Choosing operators to bound an observable: one Si=C bond and one Si–C σ bond of the molecule C=[SiH]C with its Si–C3 bond stretched to 3.70 Å

The molecule C₂H₆Si (SMILES C=[SiH]C, with its heavy atoms numbered from the left), with its Si–C3 bond stretched from 1.89 to 3.70 Å. Bond lengths in Å: C1–Si 1.75. We keep 6 electrons in 6 atom-centred combinations of RHF/cc-pVDZ orbitals, and freeze the other 26. They are 1 = sp(C1→Si), 2 = sp(Si→C1), 3 = sp(Si→C3), 4 = sp(C3→Si), 5 = p(C1), 6 = p(Si).

Let a_p and b_p remove an up and a down electron from orbital p, and E_pq = a_p†a_q + b_p†b_q. Then H = Σ h_pq E_pq + ½ Σ (pq|rs) (E_pq E_rs − δ_qr E_ps) is defined by these rounded integrals, with h_pq = h_qp and (pq|rs) = (qp|rs) = (rs|pq). Any others are set to zero. That can drop small repulsion integrals, apart from their mean field, which we add to h. With that and the rounding, this H is only a model of the active space. Energies are in millihartree.
h11 = −2288, h22 = −1846, h33 = −1669, h44 = −1158, h55 = −1900, h66 = −1636, h12 = −425, h13 = 23, h14 = 2, h23 = −159, h24 = 14, h34 = −31, h56 = −89
(11|11) = 795, (11|22) = 415, (11|33) = 253, (11|44) = 133, (11|55) = 578, (11|66) = 300, (22|22) = 469, (22|33) = 336, (22|44) = 154, (22|55) = 328, (22|66) = 372, (33|33) = 433, (33|44) = 209, (33|55) = 216, (33|66) = 332, (44|44) = 549, (44|55) = 122, (44|66) = 156, (55|55) = 574, (55|66) = 261, (66|66) = 374
(12|12) = 17, (13|13) = 5, (15|15) = 65, (23|23) = 28, (25|25) = 7, (26|26) = 53, (34|34) = 5, (36|36) = 38, (56|56) = 7
(11|12) = 19, (11|13) = −33, (11|14) = −5, (11|23) = 22, (11|34) = −9, (11|56) = −5, (22|12) = 35, (22|13) = −8, (22|23) = 26, (22|24) = 4, (22|34) = −10, (22|56) = 7, (33|13) = 10, (33|23) = 12, (33|24) = −4, (33|56) = −8, (44|13) = 4, (44|34) = −9, (55|12) = 5, (55|13) = −23, (55|23) = 18, (55|34) = −7, (55|56) = −10, (66|12) = 12, (66|23) = 17, (66|34) = −6
(12|23) = 4, (12|56) = 7, (13|23) = −6, (15|25) = 8, (15|26) = 19, (15|36) = 5, (25|26) = 13, (25|36) = 5, (26|36) = 23, (35|36) = −5

E₀ is the lowest energy of this finite-basis H for 6 electrons with total spin 0. ⟨H⟩ is linear in the moments γ_pq = ⟨E_pq⟩ and Γ(pq|rs) = ⟨E_pq E_rs⟩ − δ_qr γ_ps, the spin-free one- and two-electron reduced density matrices (RDMs). As H is real, we can take the state to be real, with γ_pq = γ_qp and Γ(pq|rs) = Γ(rs|pq) = Γ(qp|sr). Minimizing ⟨H⟩ over all values of the moments that meet a chosen set of necessary conditions is a semidefinite program, and gives a lower bound (the variational 2-RDM method, or bootstrap).

Our operators are the excitations E_pq, the triplet excitations M_pq = √6 b_p†a_q, the singlet pairs S_pq = b_q a_p + b_p a_q, the triplet pairs T_pq = √6 a_q a_p, the hole pairs S† and T†, and c_p = √2 a_p and c†. The square roots only clear fractions. Averaging a state over all directions of its spin leaves γ and Γ unchanged, so we always do so, for trial states too. Then γ and Γ determine the averages of our operators' products. Normal ordering gives
⟨E_pq†E_rs⟩ = δ_pr γ_qs + Γ(qp|rs)
⟨M_pq†M_rs⟩ = 3δ_pr γ_qs − Γ(qp|rs) − 2Γ(qs|rp)
⟨S_pq†S_rs⟩ = Γ(pr|qs) + Γ(ps|qr)
⟨T_pq†T_rs⟩ = Γ(pr|qs) − Γ(ps|qr)
For holes, add 2δ_pq w_rs + 2δ_rs w_pq − δ_ps w_rq − δ_rq w_ps to each Γ(pq|rs), where w = δ − γ.

The N-representability conditions that we impose are:
- Sum rules, two for the number of electrons and one for the total spin: Σ γ_pp = 6, Σ_r Γ(pq|rr) = 5γ_pq and Σ_r Γ(pr|rq) = −γ_pq.
- Box bounds: 0 ≤ γ_pp ≤ 2, 0 ≤ Γ(pp|qq) ≤ 4, and any other γ is within ±1 and Γ within ±2.
- ⟨A†A⟩ ≥ 0 for each single operator A above.
- The square O†O has ⟨O†O⟩ ≥ 0 for every real combination O of the operators in a chosen basis, so that their moment matrix ⟨A†B⟩ is positive semidefinite. It has a block for each type of operator, and the constant 1 counts as type E. Complete blocks give the P (S, T), Q (S†, T†) and G (E, M) conditions.

This H is small enough to diagonalize, so we do that first. To make a trial state, we take the main kets of the exact lowest state, and optimize and round their amplitudes. This trial state, which we don't normalize, gives an upper bound. In its kets, pq creates the singlet pair a_p†b_q† + a_q†b_p†, and pp creates a_p†b_p†.
ψ = 50|11 34 56⟩ + 47|12 34 56⟩ + 33|12 34 55⟩ + 30|11 34 66⟩ + 30|22 34 56⟩ + 28|11 34 55⟩ + 28|22 34 55⟩ + 21|12 34 66⟩ + 20|11 33 56⟩ + 17|11 44 56⟩ + 17|12 33 56⟩ + 17|12 44 56⟩ + 15|12 33 55⟩ + 14|11 33 55⟩ + 13|22 33 55⟩ + 12|11 33 66⟩ + 12|12 44 55⟩ + 11|11 44 66⟩ − 11|14 33 55⟩ + 11|22 33 56⟩ + 11|22 44 55⟩ + 11|22 44 56⟩ + 10|11 44 55⟩ − 10|14 33 56⟩ + 10|22 34 66⟩ + 8|11 36 45⟩ + 8|12 33 66⟩ + 8|12 44 66⟩ − 8|24 33 55⟩ + 7|12 36 45⟩ − 6|24 33 56⟩ + 4|11 24 56⟩ + 4|11 24 66⟩ + 4|13 44 55⟩ + 4|13 44 56⟩ − 4|14 22 56⟩ + 4|15 26 34⟩ + 4|22 33 66⟩ + 4|22 36 45⟩ + 4|22 44 66⟩ − 3|11 22 34⟩ − 3|14 22 66⟩ − 3|14 33 66⟩ + 3|23 44 55⟩ + 3|23 44 56⟩ + 2|15 26 44⟩
Its energy is U ≈ −7294.367, and its correlation energy, counted from the determinant of its most occupied natural orbitals, is 107. The orbitals hold 1.18, 0.80, 1.03, 0.99, 1.11 and 0.89 electrons. By the gap we mean U minus the lower bound, and by a gain or loss a rise or fall of the lower bound. We also solve with complete blocks beforehand, and use that bound and E₀ to judge our progress and decide when to stop.

We want to bound X = γ66 in the lowest state with this number and spin. It is the number of electrons in orbital 6, and is 0.89 in ψ. That lowest state has ⟨H⟩ ≤ U, so we add that to the conditions, and find the least and the greatest X that they allow. We start from 36 operators, and add 20 by a greedy search for the energy's bound. That gives this basis:
Complete blocks: S, T
Block E: 1, E11, E13, E15, E21, E25, E33, E34, E36, E43, E44, E55, E56, E62, E66
Block M: M14, M24
Block T†: T12†, T13†, T23†

We first find the interval that complete blocks allow, so that we can stop if ours gets nearly as narrow. At each step we look for single operators or groups of up to three that would rule out the solution at either end, and shortlist them by cheap estimates that use ψ. We try each candidate by solving for both ends again, and keep the one that narrows the interval most per operator. Those that we show or work through are picked afterwards: the winner, the best for each end and for the energy, and a sample that favours the better ones. We give each with the lowest eigenvalue that its block would have at each end's solution, and with what it would gain for the energy's own lower bound. The ends are rounded outwards, and their rises and falls follow from the rounded ends. Choices are made before rounding, and ties or very near ties are broken arbitrarily. Gains, losses and computed bounds follow from the rounded gaps, so a very small gain or loss shows as zero. Moments, matrix entries, weights and other diagnostics are each rounded from unrounded values, so they can disagree in the last digits, or show as zero when small. Numbers are computed in floating point unless they are called proved. Proved bounds are also rounded outwards, and the proof rounds U up. By the minimizer we mean the optimal moments, taken near their analytic centre if they aren't unique.

Step 1. Now 0.00 ≤ X ≤ 1.88, and the gap is 148.0. We try 31 candidates, and show 10.
The solution with the greatest X has Γ(15|62) = −1.15 (−0.44 in ψ; coefficient 38 in ⟨H⟩, counting every term with this moment), γ11 = 1.15, γ22 = 0.76, Γ(15|51) = −0.43 and Γ(26|62) = −0.62. For O = E62 + 0.8 E51,
⟨O†O⟩ = [γ22 + Γ(26|62)] + 0.64[γ11 + Γ(15|51)] + 1.6Γ(15|62) = 0.14 + 0.46 − 1.84 = −1.24, against 0.04 in ψ.
add | eigenvalue at the least X | at the greatest | rise of the least X | fall of the greatest | gain for the energy
E12 | −0.55 | −0.079 | 0.05 | 0.04 | 22.6
E16, E63, E64 | −0.0054 | −2.7 | 0.00 | 0.20 | 15.4
E45 | −0.0051 | −0.44 | 0.00 | 0.01 | 0.0
E51 | −0.57 | −1.2 | 0.01 | 0.22 | 36.1
E63 | −0.00010 | −1.4 | 0.00 | 0.12 | 11.7
E65 | −0.0013 | −0.72 | 0.00 | 0.12 | 14.5
M32 | −0.85 | −0.044 | 0.00 | 0.00 | 0.6
M56, M66 | −0.0037 | −2.4 | 0.00 | 0.09 | 0.9
S12†, S22†, S55† | −1.7 | −0.40 | 0.05 | 0.03 | 24.4
T56† | −0.0044 | −1.5 | 0.00 | 0.04 | 5.9
We keep E51, which moves an electron from sp(C1→Si) to p(C1).

Step 2. Now 0.01 ≤ X ≤ 1.66, and the gap is 111.9. We try 29 candidates, and show 10.
The solution with the greatest X has Γ(16|63) = −1.03 (−0.01 in ψ; coefficient 0 in ⟨H⟩), γ55 = 0.79, γ66 = 1.66, Γ(16|52) = −0.52, Γ(16|61) = −0.87, Γ(25|52) = −0.22, Γ(25|63) = −0.23 and Γ(36|63) = −0.69. For O = E16 + 0.8 E36 + 0.7 E25,
⟨O†O⟩ = [γ66 + Γ(16|61)] + 0.64[γ66 + Γ(36|63)] + 0.49[γ55 + Γ(25|52)] + 1.6Γ(16|63) + 1.4Γ(16|52) + 1.12Γ(25|63) = 0.79 + 0.62 + 0.28 − 1.65 − 0.73 − 0.26 = −0.95, against 0.28 in ψ.
add | at the least | at the greatest | rise | fall | energy
E12 | −0.66 | −0.22 | 0.17 | 0.06 | 29.2
E16 | −0.062 | −0.63 | 0.00 | 0.05 | 7.4
E16, E63 | −0.062 | −1.1 | 0.00 | 0.09 | 8.6
E32 | −0.60 | −0.13 | 0.05 | 0.02 | 10.2
E65 | −0.011 | −0.57 | 0.00 | 0.08 | 17.1
M33 | −0.73 | −0.46 | 0.00 | 0.01 | 0.5
M66 | −0.00055 | −1.3 | 0.00 | 0.01 | 0.0
S12†, S22†, S23† | −1.6 | −0.58 | 0.09 | 0.03 | 13.2
T24† | −0.38 | −0.031 | 0.00 | 0.00 | 0.2
T56† | −0.014 | −0.84 | 0.00 | 0.01 | 2.4
We keep E12, which moves an electron from sp(Si→C1) to sp(C1→Si).

Step 3. Now 0.182 ≤ X ≤ 1.591, and the gap is 82.7. We try 29 candidates, and show 7.
The solution with the greatest X has Γ(55|56) = 0.03 (0.52 in ψ; coefficient −20 in ⟨H⟩), Γ(56|65) = −0.01 (0.66 in ψ; coefficient 7 in ⟨H⟩), Γ(56|66) = 0.78 (0.36 in ψ; coefficient 0 in ⟨H⟩), γ55 = 0.81, γ56 = 0.76, γ66 = 1.59, Γ(55|55) = 0.01, Γ(55|66) = 1.20 and Γ(66|66) = 1.18. For O = E65 + 0.8 E55 − 0.8 E66,
⟨O†O⟩ = [γ55 + Γ(56|65)] + 0.64[γ55 + Γ(55|55)] + 0.64[γ66 + Γ(66|66)] + 1.6Γ(55|56) − 1.6[γ56 + Γ(56|66)] − 1.28Γ(55|66) = 0.80 + 0.52 + 1.77 + 0.05 − 2.46 − 1.54 = −0.86, against 1.4 in ψ.
add | at the least | at the greatest | rise | fall | energy
E26 | −0.15 | −0.25 | 0.014 | 0.028 | 3.5
E32 | −0.64 | −0.20 | 0.045 | 0.026 | 5.9
E42 | −0.60 | −0.20 | 0.019 | 0.013 | 5.1
E64 | −0.027 | −0.54 | 0.001 | 0.015 | 0.2
E65 | −0.10 | −0.62 | 0.026 | 0.079 | 17.5
M66 | −0.000021 | −0.80 | 0.000 | 0.008 | 0.0
T14† | −0.57 | −0.10 | 0.007 | 0.003 | 0.7
We keep E65, which moves an electron from p(C1) to p(Si).

Step 4. Now 0.208 ≤ X ≤ 1.512, and the gap is 65.2. We try 28 candidates, and show 7.
The solution with the least X has γ33 = 1.48 (1.03 in ψ), γ22 = 0.89, γ23 = 0.24, Γ(22|33) = 1.27, Γ(23|32) = −0.82, Γ(23|33) = −0.07 and Γ(33|33) = 0.96. For O = S33† + 0.9 S23†,
⟨O†O⟩ = [4 − 4γ33 + 2Γ(33|33)] + 0.81[2 − γ22 − γ33 + Γ(22|33) + Γ(23|32)] + 1.8[2Γ(23|33) − 2γ23] = 0.00 + 0.06 − 1.12 = −1.06, against 0.53 in ψ.
add | at the least | at the greatest | rise | fall | energy
E16, E26 | −0.29 | −1.0 | 0.031 | 0.107 | 12.7
E26 | −0.16 | −0.38 | 0.022 | 0.067 | 8.8
E32 | −0.53 | −0.15 | 0.044 | 0.020 | 5.1
E63 | −0.0081 | −0.65 | 0.002 | 0.095 | 1.1
M32 | −0.92 | −0.22 | 0.003 | 0.001 | 0.6
M66 | −0.030 | −1.1 | 0.001 | 0.018 | 0.2
S23†, S33† | −0.58 | 0.10 | 0.016 | 0.000 | 0.1
We keep E63, which moves an electron from sp(Si→C3) to p(Si).

Step 5. Now 0.210 ≤ X ≤ 1.417, and the gap is 64.1. We try 25 candidates, and show 6.
The solution with the least X has Γ(13|32) = −0.78 (−0.48 in ψ; coefficient −12 in ⟨H⟩), Γ(23|32) = −0.82 (−0.41 in ψ; coefficient 28 in ⟨H⟩), Γ(23|34) = 0.44 (0.10 in ψ; coefficient 0 in ⟨H⟩), γ33 = 1.48, Γ(13|31) = −0.78, Γ(13|34) = 0.29 and Γ(34|43) = −0.20. For O = E23 + 0.9 E13 − 0.5 E43,
⟨O†O⟩ = [γ33 + Γ(23|32)] + 0.81[γ33 + Γ(13|31)] + 0.25[γ33 + Γ(34|43)] + 1.8Γ(13|32) − Γ(23|34) − 0.9Γ(13|34) = 0.66 + 0.57 + 0.32 − 1.40 − 0.44 − 0.26 = −0.55, against 0.36 in ψ.
add | at the least | at the greatest | rise | fall | energy
E14, E24, E31 | −1.3 | −1.1 | 0.069 | 0.046 | 8.9
E23 | −0.57 | −0.25 | 0.043 | 0.031 | 4.0
E24 | −0.57 | −0.27 | 0.024 | 0.017 | 4.5
E26 | −0.16 | −0.24 | 0.021 | 0.031 | 8.7
E32 | −0.52 | −0.12 | 0.044 | 0.019 | 4.3
M34 | −0.10 | −0.37 | 0.000 | 0.007 | 1.5
We keep E23, which moves an electron from sp(Si→C3) to sp(Si→C1).

Step 6. Now 0.253 ≤ X ≤ 1.386, and the gap is 60.1. We try 24 candidates, and show 9.
The solution with the greatest X has Γ(16|26) = −0.42 (0.01 in ψ; coefficient 0 in ⟨H⟩) and Γ(16|36) = −0.31 (0.00 in ψ; coefficient 0 in ⟨H⟩). For A = E63, B = E16 and C = E62,
⟨A†A⟩ = γ33 + Γ(36|63) = 0.11
⟨A†B⟩ = Γ(16|36) = −0.31, ⟨B†B⟩ = γ66 + Γ(16|61) = 0.51
⟨A†C⟩ = γ23 + Γ(26|63) = −0.05, ⟨B†C⟩ = Γ(16|26) = −0.42, ⟨C†C⟩ = γ22 + Γ(26|62) = 0.25
So O = A + 0.9B + 0.9C has ⟨O†O⟩ = −0.60, against 1.3 in ψ.
add | at the least | at the greatest | rise | fall | energy
E14 | −1.0 | −0.69 | 0.031 | 0.018 | 4.2
E16 | −0.12 | −0.43 | 0.010 | 0.032 | 9.0
E26 | −0.14 | −0.23 | 0.022 | 0.039 | 10.1
E32 | −0.64 | −0.074 | 0.035 | 0.023 | 7.6
E41 | −0.92 | −0.71 | 0.026 | 0.018 | 4.5
E42 | −0.83 | −0.58 | 0.022 | 0.024 | 5.3
M31, M41, M65 | −1.2 | −1.8 | 0.003 | 0.008 | 0.5
T14† | −0.41 | −0.17 | 0.006 | 0.002 | 0.9
T34† | −1.2 | −0.58 | 0.014 | 0.006 | 2.1
We keep E26, which moves an electron from p(Si) to sp(Si→C1).

Step 7. Now 0.275 ≤ X ≤ 1.347, and the gap is 50.0. We try 21 candidates, and show 9.
The solution with the least X has γ33 = 1.42 (1.03 in ψ) and γ14 = −0.30 (−0.09 in ψ; coefficient 4 in ⟨H⟩). For A = T34† and B = T13†,
⟨A†A⟩ = 6 − 3γ33 − 3γ44 + Γ(33|44) − Γ(34|43) = 0
⟨A†B⟩ = 3γ14 + Γ(13|34) − Γ(14|33) = −1.02, ⟨B†B⟩ = 6 − 3γ11 − 3γ33 + Γ(11|33) − Γ(13|31) = 0.68
So O = A + 0.7B has ⟨O†O⟩ = −1.1, against 0.56 in ψ.
add | at the least | at the greatest | rise | fall | energy
E14, E24, E31 | −1.7 | −1.1 | 0.100 | 0.049 | 11.1
E14, E41 | −1.3 | −1.1 | 0.051 | 0.023 | 5.9
E16 | −0.089 | −0.14 | 0.017 | 0.011 | 4.6
E31 | −0.64 | −0.13 | 0.036 | 0.020 | 5.5
E32 | −0.55 | −0.079 | 0.037 | 0.020 | 5.5
E42 | −0.79 | −0.57 | 0.023 | 0.021 | 4.3
E52 | −0.074 | −0.093 | 0.013 | 0.021 | 4.2
M31 | −1.1 | −1.2 | 0.002 | 0.002 | 0.5
T34† | −1.2 | −0.73 | 0.015 | 0.007 | 2.6
We keep E32, which moves an electron from sp(Si→C1) to sp(Si→C3).

Step 8. Now 0.312 ≤ X ≤ 1.327, and the gap is 44.5. We try 20 candidates, and show 8.
The solution with the greatest X has Γ(14|66) = −1.06 (−0.07 in ψ; coefficient 0 in ⟨H⟩), Γ(44|66) = 1.32 (0.88 in ψ), γ44 = 0.99, γ66 = 1.33, Γ(14|41) = −0.59, Γ(14|44) = −0.06, Γ(44|44) = 0.11 and Γ(66|66) = 0.71. For O = E14 + 0.8 E66 − 0.7 E44,
⟨O†O⟩ = [γ44 + Γ(14|41)] + 0.64[γ66 + Γ(66|66)] + 0.49[γ44 + Γ(44|44)] + 1.6Γ(14|66) − 1.4Γ(14|44) − 1.12Γ(44|66) = 0.40 + 1.31 + 0.54 − 1.70 + 0.08 − 1.48 = −0.85, against 0.63 in ψ.
add | at the least | at the greatest | rise | fall | energy
E14 | −0.93 | −0.80 | 0.034 | 0.023 | 4.1
E14, E24 | −1.5 | −1.2 | 0.088 | 0.029 | 6.3
E24 | −0.76 | −0.49 | 0.033 | 0.025 | 4.5
E35 | −0.11 | −0.10 | 0.005 | 0.005 | 0.8
E41 | −0.94 | −0.80 | 0.039 | 0.021 | 3.5
E42 | −0.83 | −0.64 | 0.036 | 0.026 | 3.9
E45 | −0.32 | −0.11 | 0.013 | 0.001 | 1.0
E52 | −0.086 | −0.093 | 0.014 | 0.021 | 3.8
We keep E42, which moves an electron from sp(Si→C1) to sp(C3→Si).

Step 9. Now 0.348 ≤ X ≤ 1.301, and the gap is 40.6. We try 25 candidates, and show 7.
The solution with the greatest X has Γ(15|52) = −0.33 (−0.52 in ψ; coefficient 16 in ⟨H⟩) and Γ(36|63) = −0.86 (−0.58 in ψ; coefficient 38 in ⟨H⟩). For A = E52, B = E51 and C = E63,
⟨A†A⟩ = γ22 + Γ(25|52) = 0.508
⟨A†B⟩ = γ12 + Γ(15|52) = 0.586, ⟨B†B⟩ = γ11 + Γ(15|51) = 0.755
⟨A†C⟩ = Γ(25|63) = −0.066, ⟨B†C⟩ = Γ(15|63) = 0.036, ⟨C†C⟩ = γ33 + Γ(36|63) = 0.117
So O = A − 0.8B + 0.7C has ⟨O†O⟩ = −0.022, against 0.19 in ψ.
add | at the least | at the greatest | rise | fall | energy
E16 | −0.085 | −0.15 | 0.020 | 0.017 | 4.1
E24 | −0.23 | −0.060 | 0.030 | 0.005 | 2.1
E31 | −0.13 | −0.089 | 0.026 | 0.011 | 2.0
E46 | −0.16 | −0.10 | 0.010 | 0.002 | 0.4
E52 | −0.087 | −0.10 | 0.016 | 0.024 | 3.8
S33†, S55†, S56† | −1.3 | 0.030 | 0.038 | 0.000 | 0.2
T34† | −0.55 | −0.19 | 0.018 | 0.002 | 1.4
We keep E52, which moves an electron from sp(Si→C1) to p(C1).

Step 10. Now 0.364 ≤ X ≤ 1.277, and the gap is 36.8. We try 25 candidates, and show 9.
The solution with the least X has γ14 = −0.378 (−0.09 in ψ; coefficient 4 in ⟨H⟩), Γ(11|14) = −0.279 (−0.06 in ψ; coefficient −10 in ⟨H⟩), γ11 = 1.152, γ44 = 1.050, Γ(11|11) = 0.563, Γ(11|44) = 1.210, Γ(14|41) = −0.578, Γ(14|44) = −0.123 and Γ(44|44) = 0.16. For O = E14 + 0.9 E11 − 0.8 E44,
⟨O†O⟩ = [γ44 + Γ(14|41)] + 0.81[γ11 + Γ(11|11)] + 0.64[γ44 + Γ(44|44)] + 1.8[γ14 + Γ(11|14)] − 1.6Γ(14|44) − 1.44Γ(11|44) = 0.472 + 1.389 + 0.774 − 1.183 + 0.197 − 1.742 = −0.093, against 0.76 in ψ.
add | at the least | at the greatest | rise | fall | energy
E14 | −0.27 | −0.13 | 0.010 | 0.006 | 1.6
E16 | −0.078 | −0.14 | 0.018 | 0.012 | 3.0
E24 | −0.23 | −0.066 | 0.029 | 0.006 | 2.6
E31 | −0.13 | −0.082 | 0.027 | 0.013 | 2.6
E45 | −0.61 | −0.31 | 0.024 | 0.003 | 1.1
E46 | −0.19 | −0.089 | 0.010 | 0.001 | 0.3
E54 | −0.31 | −0.10 | 0.009 | 0.000 | 0.4
M34, M55, M65 | −0.67 | −0.48 | 0.012 | 0.006 | 0.9
S14†, S24†, S44† | −0.61 | −0.29 | 0.016 | 0.004 | 2.3
We keep E31, which moves an electron from sp(C1→Si) to sp(Si→C3).

Step 11. Now 0.391 ≤ X ≤ 1.264, and the gap is 34.2. We try 25 candidates, and show 9.
The solution with the least X has γ66 = 0.392 (0.89 in ψ), γ33 = 1.31, Γ(16|36) = −0.11, Γ(16|61) = −0.194, Γ(16|62) = −0.200, Γ(26|36) = −0.10, Γ(26|62) = −0.214 and Γ(36|63) = −0.27. For O = E16 + E26 + 0.2 E63,
⟨O†O⟩ = [γ66 + Γ(16|61)] + [γ66 + Γ(26|62)] + 0.04[γ33 + Γ(36|63)] + 2Γ(16|62) + 0.4Γ(16|36) + 0.4Γ(26|36) = 0.198 + 0.178 + 0.042 − 0.400 − 0.044 − 0.040 = −0.066, against 0.064 in ψ.
add | at the least | at the greatest | rise | fall | energy
E14 | −0.31 | −0.17 | 0.009 | 0.009 | 1.9
E16 | −0.091 | −0.17 | 0.023 | 0.021 | 4.1
E24 | −0.24 | −0.074 | 0.025 | 0.007 | 2.3
E35 | −0.10 | −0.12 | 0.007 | 0.005 | 0.4
E45 | −0.52 | −0.29 | 0.017 | 0.003 | 1.0
E53 | −0.26 | −0.11 | 0.010 | 0.005 | 0.5
M34, M44, M65 | −0.29 | −0.38 | 0.004 | 0.005 | 0.9
S33†, S55† | −1.0 | 0.39 | 0.018 | 0.000 | 0.0
T56† | −0.0049 | −0.31 | 0.001 | 0.002 | 0.0
We keep E16, which moves an electron from p(Si) to sp(C1→Si).

Step 12. Now 0.414 ≤ X ≤ 1.243, and the gap is 30.1. We try 26 candidates, and show 9.
The solution with the greatest X has γ66 = 1.24 (0.89 in ψ) and Γ(16|35) = 0.33 (0.00 in ψ; coefficient 0 in ⟨H⟩). For A = T56†, B = T13† and C = T23†,
⟨A†A⟩ = 6 − 3γ55 − 3γ66 + Γ(55|66) − Γ(56|65) = 0
⟨A†B⟩ = Γ(15|36) − Γ(16|35) = −0.32, ⟨B†B⟩ = 6 − 3γ11 − 3γ33 + Γ(11|33) − Γ(13|31) = 1.08
⟨A†C⟩ = Γ(25|36) − Γ(26|35) = −0.22, ⟨B†C⟩ = −3γ12 + Γ(12|33) − Γ(13|32) = −1.39, ⟨C†C⟩ = 6 − 3γ22 − 3γ33 + Γ(22|33) − Γ(23|32) = 1.84
So O = A + 0.8B + 0.6C has ⟨O†O⟩ = −0.76, against 0.067 in ψ.
add | at the least | at the greatest | rise | fall | energy
E14 | −0.29 | −0.12 | 0.011 | 0.006 | 1.9
E24 | −0.23 | −0.031 | 0.027 | 0.004 | 2.1
E41 | −0.21 | −0.085 | 0.012 | 0.003 | 0.9
E45 | −0.60 | −0.27 | 0.019 | 0.002 | 0.9
E45, E53, E54 | −1.0 | −0.36 | 0.029 | 0.018 | 2.1
E53 | −0.32 | −0.28 | 0.010 | 0.014 | 0.6
E61 | −0.019 | −0.030 | 0.002 | 0.010 | 0.8
M65 | 0.090 | −0.35 | 0.000 | 0.001 | 0.0
T56† | −0.0035 | −0.38 | 0.001 | 0.004 | 0.0
We keep E24, which moves an electron from sp(C3→Si) to sp(Si→C1).

Step 13. Now 0.441 ≤ X ≤ 1.239, and the gap is 28.04. We try 22 candidates, and show 7.
The solution with the greatest X has γ66 = 1.24 (0.89 in ψ) and Γ(16|35) = 0.32 (0.00 in ψ; coefficient 0 in ⟨H⟩). For A = T56†, B = T13† and C = T23†,
⟨A†A⟩ = 6 − 3γ55 − 3γ66 + Γ(55|66) − Γ(56|65) = 0
⟨A†B⟩ = Γ(15|36) − Γ(16|35) = −0.32, ⟨B†B⟩ = 6 − 3γ11 − 3γ33 + Γ(11|33) − Γ(13|31) = 1.08
⟨A†C⟩ = Γ(25|36) − Γ(26|35) = −0.22, ⟨B†C⟩ = −3γ12 + Γ(12|33) − Γ(13|32) = −1.39, ⟨C†C⟩ = 6 − 3γ22 − 3γ33 + Γ(22|33) − Γ(23|32) = 1.84
So O = A + 0.8B + 0.6C has ⟨O†O⟩ = −0.76, against 0.067 in ψ.
add | at the least | at the greatest | rise | fall | energy
E14 | −0.32 | −0.18 | 0.029 | 0.007 | 1.44
E45, E53 | −0.46 | −0.48 | 0.011 | 0.016 | 0.82
E53 | −0.23 | −0.26 | 0.007 | 0.014 | 0.60
E54 | −0.36 | −0.29 | 0.004 | 0.004 | 0.18
E54, E64 | −0.36 | −0.56 | 0.005 | 0.005 | 0.41
S33†, S34†, S55† | −1.2 | −0.031 | 0.039 | 0.000 | 0.63
T56† | −0.0013 | −0.38 | 0.001 | 0.004 | 0.06
We keep E14, which moves an electron from sp(C3→Si) to sp(C1→Si).

Step 14. Now 0.470 ≤ X ≤ 1.232, and the gap is 26.60. We try 22 candidates, and show 10.
The solution with the greatest X has Γ(26|62) = −0.499 (−0.37 in ψ; coefficient 53 in ⟨H⟩), γ22 = 0.724 (0.80 in ψ), γ11 = 1.26, γ12 = 0.916, Γ(16|52) = −0.384, Γ(16|61) = −0.69, Γ(16|62) = −0.565, Γ(25|52) = −0.26 and Γ(25|62) = −0.319. For O = E62 + 0.4 E52 − 0.4 E61,
⟨O†O⟩ = [γ22 + Γ(26|62)] + 0.16[γ22 + Γ(25|52)] + 0.16[γ11 + Γ(16|61)] + 0.8Γ(25|62) − 0.8[γ12 + Γ(16|62)] − 0.32Γ(16|52) = 0.225 + 0.074 + 0.091 − 0.255 − 0.281 + 0.123 = −0.023, against 0.018 in ψ.
add | at the least | at the greatest | rise | fall | energy
E35 | −0.15 | −0.21 | 0.023 | 0.012 | 1.45
E45 | −0.066 | −0.21 | 0.002 | 0.003 | 0.18
E53 | −0.15 | −0.23 | 0.008 | 0.012 | 0.41
E61 | −0.023 | −0.026 | 0.003 | 0.008 | 0.81
M34, M55, M65 | 0.013 | −0.53 | 0.000 | 0.007 | 0.82
M55, M65 | 0.029 | −0.43 | 0.000 | 0.003 | 0.27
M65 | 0.069 | −0.23 | 0.000 | 0.001 | 0.01
S55†, S56† | −0.15 | 0.027 | 0.020 | 0.000 | 0.00
T24† | −0.00074 | −0.019 | 0.000 | 0.003 | 0.07
T56† | −0.000080 | −0.36 | 0.000 | 0.004 | 0.07
We keep E35, which moves an electron from p(C1) to sp(Si→C3).

Step 15. Now 0.493 ≤ X ≤ 1.220, and the gap is 25.15. We try 19 candidates, and show 8.
The solution with the greatest X has Γ(36|45) = −0.54 (0.00 in ψ; coefficient 0 in ⟨H⟩), γ33 = 1.01, γ55 = 0.80, Γ(36|63) = −0.79 and Γ(45|54) = −0.54. For O = E45 + E63,
⟨O†O⟩ = [γ55 + Γ(45|54)] + [γ33 + Γ(36|63)] + 2Γ(36|45) = 0.26 + 0.22 − 1.08 = −0.60, against 0.88 in ψ.
add | at the least | at the greatest | rise | fall | energy
E41 | −0.075 | −0.018 | 0.006 | 0.002 | 0.45
E45 | −0.018 | −0.41 | 0.001 | 0.001 | 0.22
E46, E53 | −0.17 | −0.65 | 0.007 | 0.025 | 1.84
E53 | −0.016 | −0.15 | 0.001 | 0.024 | 1.64
M33, M34, M65 | 0.017 | −0.47 | 0.000 | 0.008 | 1.40
S33†, S34† | −0.20 | −0.050 | 0.034 | 0.002 | 0.83
S33†, S34†, S55† | −1.0 | −0.12 | 0.039 | 0.002 | 0.87
T14† | −0.000031 | −0.00024 | 0.000 | 0.000 | 0.00
We keep E53, which moves an electron from sp(Si→C3) to p(C1).

Step 16. Now 0.494 ≤ X ≤ 1.196, and the gap is 23.51. We try 18 candidates, and show 7.
The solution with the greatest X has γ55 = 0.82 (1.11 in ψ) and Γ(36|54) = −0.04 (−0.27 in ψ; coefficient 0 in ⟨H⟩). For A = M65, B = M34 and C = M55,
⟨A†A⟩ = 3γ55 − 2Γ(55|66) − Γ(56|65) = 0.37
⟨A†B⟩ = −Γ(34|56) − 2Γ(36|54) = −0.59, ⟨B†B⟩ = 3γ44 − 2Γ(33|44) − Γ(34|43) = 0.44
⟨A†C⟩ = −3Γ(55|56) = −0.85, ⟨B†C⟩ = −Γ(34|55) − 2Γ(35|54) = −0.12, ⟨C†C⟩ = 3γ55 − 3Γ(55|55) = 2.07
So O = A + 0.8B + 0.4C has ⟨O†O⟩ = −0.72, against 0.49 in ψ.
add | at the least | at the greatest | rise | fall | energy
E46 | −0.078 | −0.13 | 0.006 | 0.001 | 0.20
E61 | −0.0092 | −0.042 | 0.003 | 0.010 | 0.69
M34, M55, M65 | 0.051 | −0.41 | 0.000 | 0.006 | 0.55
S33†, S34† | −0.20 | −0.039 | 0.034 | 0.001 | 0.75
S33†, S55†, S56† | −0.84 | 0.0090 | 0.029 | 0.000 | 0.08
S55†, S56† | −0.14 | 0.026 | 0.024 | 0.000 | 0.00
T14† | −0.000018 | −0.00010 | 0.000 | 0.000 | 0.00
We keep S33† and S34†.

We have added 17 operators. We stop here to keep the program small. A greedy search for the energy's bound, in which we allow larger groups, would have added E12, E14, E16, E23, E24, E26, E31, E32, E35, E41, E51, E52, E53, E61, E63, E65 and T56† instead.
basis | least X | greatest X | energy's gap
chosen for X | 0.52 | 1.20 | 22.76
chosen for the energy | 0.50 | 1.19 | 22.02
complete | 0.70 | 1.08 | 8.59

For a proof, we bound H + fX from below with our basis, where 1/|f| is about the multiplier of the energy condition at each end. The certificates, rounded to rational numbers and verified in exact arithmetic, prove that in every state with this number and spin:
⟨H⟩ + 110X ≥ −7236.2, so ⟨H⟩ ≤ −7294.3 gives X ≥ 0.52.
⟨H⟩ − 140X ≥ −7461.6, so ⟨H⟩ ≤ −7294.3 gives X ≤ 1.20.
So we have proved 0.52 ≤ X ≤ 1.20 in the lowest state of this H with this number and spin. The exact state from our earlier diagonalization has X ≈ 0.89.